Moment hierarchy for the spin-1/2 Heisenberg model on a bond-depleted square lattice, J = (1, 1)

Spins 1/2 sit on an infinite square lattice with 1/5 of its bonds removed. Its 2D cell has five sites (A, B1 to B4), and B1(0,1) is B1 shifted by (0,1) cells. Each cell's eight bonds form two symmetry classes:
class 1, J₁ = 1: A–B1(0,1), A–B2, A–B3(1,0), A–B4(1,1) (making four-arm stars)
class 2, J₂ = 1: B1–B2, B1–B4, B2–B3, B3–B4 (making squares)
H = Σ J Sᵢ·Sⱼ counts each bond once, with ħ = 1. Bound the ground-state energy per site, e.

Bounds and proved ranges are rounded outwards (lower ends down, upper ends up), and a tiny safety margin can shift even round values. Gaps and percentages come from the printed numbers.

Let c₁, c₂ be the means of ⟨S·S⟩ over each class. Then e = 0.8 c₁ + 0.8 c₂. Squares give a first bound. Their four-spin terms cancel by S×S = iS, and an unbonded pair is given its extreme S·S.
Let S be A's spin, and L₁ the sum over B1(0,1), B2, B3(1,0), B4(1,1). For U = −3S − 0.5 L₁ + iS×L₁ and V = 1.5 + S·L₁,
  0 ≤ U†·U + V² = 9 + 10S·L₁ + L₁².
On average S·L₁ = 4c₁ and L₁² ≤ 6, so 40c₁ ≥ −15.
Let S be B1's spin, and L₁ the spin of A(0,−1) and L₂ the sum over B2, B4. For U = −2.4 S − 0.4 L₁ − 0.5 L₂ + iS×(0.9 L₁ + L₂) and V = 1.2 + S·(0.9 L₁ + L₂),
  0 ≤ U†·U + V² = 5.76 + 6.87 S·L₁ + 7.6 S·L₂ + 0.7675 L₁² + 1.75 L₁·L₂ + L₂².
On average S·L₁ = c₁, S·L₂ = 2c₂, L₁² = 0.75, L₁·L₂ ≤ 0.5 and L₂² ≤ 2, so 6.87 c₁ + 15.2 c₂ ≥ −9.210625.
Multiplying by 0.01096 and 1/19 and adding gives e ≥ −0.64917 + R, with the remainder R = 0.00003 c₁ (rounded away from zero). Since c₁ ≥ −3/4, R ≥ −0.00003. So e ≥ −0.6492.

Any state bounds e from above. These repeat a unit along the given cell vectors, perhaps with commuting or disjoint gates on top, so that interval arithmetic can evaluate them on the infinite lattice.
optimized unit | repeated by | e ≤
ten unentangled spins | (1,1) (1,−1) | −0.4 + 10⁻⁶
ten spins with 16 commuting gates exp(−iθSᶻSᶻ), one a bond, in local axes | (1,1) (1,−1) | −0.5420
one 16-site and one 4-site cluster | (2,0) (0,2) | −0.5344
one 16-site and one 4-site cluster joined by four 4-site gates | (2,0) (0,2) | −0.5652

The matrix ⟨P†Q⟩ over any list of operators is positive semidefinite in every state. A ground state averaged over symmetries keeps its energy, so entries can be equated under translations and 4 point operations, and many vanish or coincide by spin symmetries and time reversal. Optimizing over the remaining entries, or moments, is a semidefinite program, whose dual certificate is verified in interval arithmetic. Lists are centred on A and B1, with 1 included, and reach is the sum of an operator's sites' distances from the centre, in bonds. For example, with A, B2, B1(0,1) as sites 0 to 2, the matrix's real part, summed over components, includes
P \ Q | S₀ | S₁ | S₂ | iS₀×S₁ | iS₀×S₂
S₀ | 3/4 | c₁ | c₁ | −c₁ | −c₁
S₁ | c₁ | 3/4 | ⟨S₁·S₂⟩ | c₁ | 0
S₂ | c₁ | ⟨S₁·S₂⟩ | 3/4 | 0 | c₁
iS₀×S₁ | −c₁ | c₁ | 0 | 3/8 − (1/2)c₁ | (1/2)⟨S₁·S₂⟩
iS₀×S₂ | −c₁ | 0 | c₁ | (1/2)⟨S₁·S₂⟩ | 3/8 − (1/2)c₁

rung | operators added (how many at each centre) | moments | e ≥ | relative gap to −0.5652 | uncertified c₁, c₂ | seconds
1 | Sᵢ to reach 1 (5+4) | 7 | −1.2001 | 112% | −0.75, −0.75 | <0.1
2 | Sᵢ to reach 4 (33+35) | 90 | −1.2001 | 112% | −0.75, −0.75 | <0.1
3 | Sᵢ·Sⱼ on bonds to reach 7 (40+44) | 252 | −0.8284 | 47% | −0.50, −0.54 | 0.1
4 | Sᵢ×Sⱼ on bonds to reach 5 (28+23) | 419 | −0.6115 | 8.2% | −0.35, −0.42 | 0.3
5 | rank-2 SᵢSⱼ on bonds to reach 5 (28+23) | 419 | −0.6115 | 8.2% | −0.35, −0.42 | 0.3
6 | products of spins two steps apart to reach 2 (42+27) | 907 | −0.6050 | 7.0% | −0.34, −0.42 | 1
7 | three-spin products to reach 4 (56+44) | 1354 | −0.5978 | 5.8% | −0.33, −0.41 | 2
8 | Sᵢ to reach 5 (53+50); Sᵢ·Sⱼ on bonds to reach 9 (68+67); Sᵢ×Sⱼ on bonds to reach 9 (68+67); rank-2 SᵢSⱼ on bonds to reach 9 (68+67); products of spins two steps apart to reach 4 (102+90); three-spin products to reach 5 (72+64) | 4216 | −0.5916 | 4.7% | −0.33, −0.41 | 34
Rank 2 is the symmetric traceless part of the tensor product, and pairs two steps apart get all three products. Three-spin products live on connected triples, as Sᵢ(Sⱼ·Sₖ) and Sᵢ·(Sⱼ×Sₖ). The levels of a two-arm star require 2c₂ ≥ −1, but rungs 1, 2 and 3 have −1.50, −1.50 and −1.08. Rung 4 has −0.84.

Starting from rung 7's −0.5978, each group of operators is either dropped or extended by one shell, and the extensions' gains were used to choose rung 8:
operators | e ≥ if dropped | next reach (how many) | moments | e ≥ if extended
Sᵢ | −0.6023 | 5 (53+50) | 1659 | −0.5970
Sᵢ·Sⱼ on bonds | −0.5983 | 9 (68+67) | 1575 | −0.5973
Sᵢ×Sⱼ on bonds | −0.6025 | 7 (40+44) | 1690 | −0.5947
rank-2 SᵢSⱼ on bonds | −0.5978 | 7 (40+44) | 1690 | −0.5978
products of spins two steps apart | −0.5991 | 4 (102+90) | 2145 | −0.5960
three-spin products | −0.6050 | 5 (72+64) | 1994 | −0.5962
Dropping three-spin products costs most, 0.0072 or 22% of that rung's gap. Of the extensions that were run, that of Sᵢ×Sⱼ on bonds gains most, 0.0031 or 9.5% of that rung's gap. Adding Sᵢ·Sⱼ on bonds gained 0.3717 at first, but only 0.0005 of that is lost by dropping them now.

Rung 8 raises the −0.6492 worked out above to −0.5916, with a separate certificate that isn't printed. So −0.5916 ≤ e ≤ −0.5652, which is 0.1652 to 0.1916 below the unentangled state's −0.4. Quantum Monte Carlo on 980 sites at temperature 1/40 gives an uncertified −0.5725 ± 0.0001, 72% of the way from the lower bound to the upper. Minimizing and maximizing a mean under rung 7 and e ≤ −0.5652 bounds it too.
symmetry-averaged mean | rung 8, uncertified | best trial state | proved range
c₁ | −0.329 | −0.309 | −0.371 to −0.244
c₂ | −0.410 | −0.397 | −0.463 to −0.336
S·S on A–B1 (2 steps) | 0.182 | not run | 0.074 to 0.238
S·S on A–B3 (2 steps) | 0.182 | not run | 0.074 to 0.238
S·S on A–B4 (3 steps) | −0.169 | not run | −0.307 to 0.022
S·S on A–A(1,0) (3 steps) | −0.185 | not run | −0.407 to 0.099
S·S on A–B2(0,−1) (4 steps) | 0.157 | not run | not run

At other values of J₂, rung 7 and a state with commuting gates, its repeating unit and angles chosen afresh for each row, give these bounds, beside the rung's uncertified means:
J₂ | e ≥ | e ≤ | relative gap | c₁ | c₂ | S·S on A–B1
0.25 | −0.3639 | −0.3449 | 5.5% | −0.37 | −0.35 | 0.19
0.5 | −0.4377 | −0.4050 | 8.1% | −0.36 | −0.38 | 0.19
0.75 | −0.5163 | −0.4716 | 9.5% | −0.34 | −0.40 | 0.19
1.25 | −0.6813 | −0.6148 | 11% | −0.32 | −0.42 | 0.19
1.5 | −0.7664 | −0.6892 | 11% | −0.31 | −0.43 | 0.19
2 | −0.9412 | −0.8413 | 12% | −0.29 | −0.44 | 0.19